Temple's inequality for the spin-1/2 XXZ model on a square with a triangular roof

The bonds ⟨ij⟩ are 1–2, 1–4, 1–5, 2–3, 2–5, 3–4. H = Σ J [Δ SᵢᶻSⱼᶻ − SᵢˣSⱼˣ − SᵢʸSⱼʸ], in the sector whose total Sᶻ is N below its maximum. Enclose the lowest eigenvalue E₀ for
  (a) N = 2; J = 8 on 1–2 and 4 elsewhere; Δ = 2
  (b) N = 2; J = 4 on 1–2 and 8 elsewhere; Δ = 1
  (c) N = 2; J = 8 on 3–4, 4 on 1–5, 2–5 and 16 elsewhere; Δ = 3

Bounds on energies and overlaps are rounded outwards (lower ones down, upper ones up). Percentages come from the rounded numbers as printed.

(a) No off-diagonal element is positive, so by Perron–Frobenius some ground state is nonnegative and has every symmetry. Up to the site permutation (1 2)(3 4), the amplitudes (with their weights) are ψ₁ on ↓↓↑↑↑ (1), ψ₂ on ↓↑↓↑↑ (2), ψ₃ on ↓↑↑↓↑ (2), ψ₄ on ↓↑↑↑↓ (2), ψ₅ on ↑↑↓↓↑ (1), ψ₆ on ↑↑↓↑↓ (2). The weight w counts the configurations that share an amplitude. H is symmetric for the squared norm Σ wψ², and ⟨H⟩ = Σ wψ(Hψ)/Σ wψ². On the amplitudes, H acts as
  (Hψ)₁ = −2ψ₁ − 4ψ₂ − 4ψ₄
  (Hψ)₂ = −2ψ₁ − 10ψ₂ − 6ψ₃ − 2ψ₅ − 2ψ₆
  (Hψ)₃ = −6ψ₂ − 2ψ₃ − 2ψ₆
  (Hψ)₄ = −2ψ₁ − 6ψ₄ − 2ψ₆
  (Hψ)₅ = −4ψ₂ + 6ψ₅
  (Hψ)₆ = −2ψ₂ − 2ψ₃ − 2ψ₄ − 4ψ₆

Delete row and column 2. What is left maps (2, 1, 3, 1, 2) to (−16, −6, −26, 6, −16), so none of its levels is below the smallest entry-by-entry ratio of the second vector to the first (Barta). By interlacing, the second level of these equations is at least β = −26/3. Then ⟨(H − E₀)(H − β)⟩ ≥ 0 gives E₀ ≥ ⟨H⟩ − σ²/(β − ⟨H⟩), for a state of variance σ² with ⟨H⟩ < β (Temple), while E₀ ≤ ⟨H⟩.

ψ = (1, 4, 2, 1, 1, 1) has Hψ = (−22, −58, −30, −10, −10, −18), and
  ⟨ψ|ψ⟩ = 1 + 32 + 8 + 2 + 1 + 2 = 46
  ⟨ψ|Hψ⟩ = −22 − 464 − 120 − 20 − 10 − 36 = −672
  ⟨Hψ|Hψ⟩ = 484 + 6728 + 1800 + 200 + 100 + 648 = 9960
So ⟨H⟩ = −672/46 = −336/23 ≤ −14.6086 and σ² = 9960/46 − (672/46)² ≈ 3.1078. In terms of the three sums, Temple's bound is (β⟨ψ|Hψ⟩ − ⟨Hψ|Hψ⟩)/(β⟨ψ|ψ⟩ − ⟨ψ|Hψ⟩), so E₀ ≥ [−(26/3)·(−672) − 9960]/[−(26/3)·46 + 672] = −3102/205 ≥ −15.1318.

ψ = (5, 14, 7, 2, 3, 4) has Hψ = (−74, −206, −106, −30, −38, −62), and
  ⟨ψ|ψ⟩ = 25 + 392 + 98 + 8 + 9 + 32 = 564
  ⟨ψ|Hψ⟩ = −370 − 5768 − 1484 − 120 − 114 − 496 = −8352
  ⟨Hψ|Hψ⟩ = 5476 + 84872 + 22472 + 1800 + 1444 + 7688 = 123752
So ⟨H⟩ = −8352/564 = −696/47 ≤ −14.8085 and σ² = 123752/564 − (8352/564)² ≈ 0.1265. Then E₀ ≥ [−(26/3)·(−8352) − 123752]/[−(26/3)·564 + 8352] = −6421/433 ≥ −14.8291. This state's squared overlap with the ground state is at least (β − ⟨H⟩)/(β − E₀) (Eckart), and so by the lower bound at least 0.996.

Hence −14.8291 ≤ E₀ ≤ −14.8085, a gap of 0.43% of the trial energy's depth below the best unsymmetrized configuration (at −10). Numerically (uncertified) E₀ ≈ −14.8171, so the lower bound has 58% of the slack.

(b) Now
  (Hψ)₁ = −5ψ₁ − 8ψ₂ − 8ψ₄
  (Hψ)₂ = −4ψ₁ − 7ψ₂ − 6ψ₃ − 4ψ₅ − 4ψ₆
  (Hψ)₃ = −6ψ₂ + ψ₃ − 4ψ₆
  (Hψ)₄ = −4ψ₁ − ψ₄ − 4ψ₆
  (Hψ)₅ = −8ψ₂ + 3ψ₅
  (Hψ)₆ = −4ψ₂ − 4ψ₃ − 4ψ₄ − 9ψ₆

Delete row and column 2. What is left maps (1, 1, 1, 1, 2) to (−13, −7, −13, 3, −26), so β = −13.

ψ = (2, 2, 1, 1, 1, 2) has Hψ = (−34, −40, −19, −17, −13, −34), and
  ⟨ψ|ψ⟩ = 4 + 8 + 2 + 2 + 1 + 8 = 25
  ⟨ψ|Hψ⟩ = −68 − 160 − 38 − 34 − 13 − 136 = −449
  ⟨Hψ|Hψ⟩ = 1156 + 3200 + 722 + 578 + 169 + 2312 = 8137
So ⟨H⟩ = −449/25 = −17.96 and σ² = 8137/25 − (449/25)² = 2.9184. Then E₀ ≥ [−13·(−449) − 8137]/[−13·25 + 449] = −575/31 ≥ −18.5484.

ψ = (13, 16, 8, 6, 6, 13) has Hψ = (−241, −288, −140, −110, −110, −237), and
  ⟨ψ|ψ⟩ = 169 + 512 + 128 + 72 + 36 + 338 = 1255
  ⟨ψ|Hψ⟩ = −3133 − 9216 − 2240 − 1320 − 660 − 6162 = −22731
  ⟨Hψ|Hψ⟩ = 58081 + 165888 + 39200 + 24200 + 12100 + 112338 = 411807
So ⟨H⟩ = −22731/1255 ≤ −18.1123 and σ² = 411807/1255 − (22731/1255)² ≈ 0.0758. Then E₀ ≥ [−13·(−22731) − 411807]/[−13·1255 + 22731] = −7269/401 ≥ −18.1272. This state's squared overlap with the ground state is at least 0.997.

Hence −18.1272 ≤ E₀ ≤ −18.1123, a gap of 0.13% of the trial energy's depth below the best unsymmetrized configuration (at −7). Numerically E₀ ≈ −18.1176, so the lower bound has 64% of the slack.

(c) Now
  (Hψ)₁ = −12ψ₁ − 16ψ₂ − 4ψ₄
  (Hψ)₂ = −8ψ₁ − 42ψ₂ − 12ψ₃ − 8ψ₅ − 2ψ₆
  (Hψ)₃ = −12ψ₂ + 6ψ₃ − 2ψ₆
  (Hψ)₄ = −2ψ₁ − 14ψ₄ − 8ψ₆
  (Hψ)₅ = −16ψ₂
  (Hψ)₆ = −2ψ₂ − 2ψ₃ − 8ψ₄ − 4ψ₆

Delete row and column 2. What is left maps (3, 1, 5, 1, 3) to (−56, 0, −100, 0, −54), so β = −20.

ψ = (2, 4, 1, 0, 1, 0) has Hψ = (−88, −204, −42, −4, −64, −10), and
  ⟨ψ|ψ⟩ = 4 + 32 + 2 + 1 = 39
  ⟨ψ|Hψ⟩ = −176 − 1632 − 84 − 64 = −1956
  ⟨Hψ|Hψ⟩ = 7744 + 83232 + 3528 + 32 + 4096 + 200 = 98832
So ⟨H⟩ = −1956/39 = −652/13 ≤ −50.1538 and σ² = 98832/39 − (1956/39)² ≈ 18.7456. Then E₀ ≥ [−20·(−1956) − 98832]/[−20·39 + 1956] = −2488/49 ≥ −50.7756.

ψ = (6, 15, 3, 1, 5, 1) has Hψ = (−316, −756, −164, −34, −240, −48), and
  ⟨ψ|ψ⟩ = 36 + 450 + 18 + 2 + 25 + 2 = 533
  ⟨ψ|Hψ⟩ = −1896 − 22680 − 984 − 68 − 1200 − 96 = −26924
  ⟨Hψ|Hψ⟩ = 99856 + 1143072 + 53792 + 2312 + 57600 + 4608 = 1361240
So ⟨H⟩ = −26924/533 ≤ −50.5140 and σ² = 1361240/533 − (26924/533)² ≈ 2.2498. Then E₀ ≥ [−20·(−26924) − 1361240]/[−20·533 + 26924] ≥ −50.5879. This state's squared overlap with the ground state is at least 0.997.

Hence −50.5879 ≤ E₀ ≤ −50.5140, a gap of 0.87% of the trial energy's depth below the best unsymmetrized configuration (at −42). Numerically E₀ ≈ −50.5667, so the upper bound has 71% of the slack.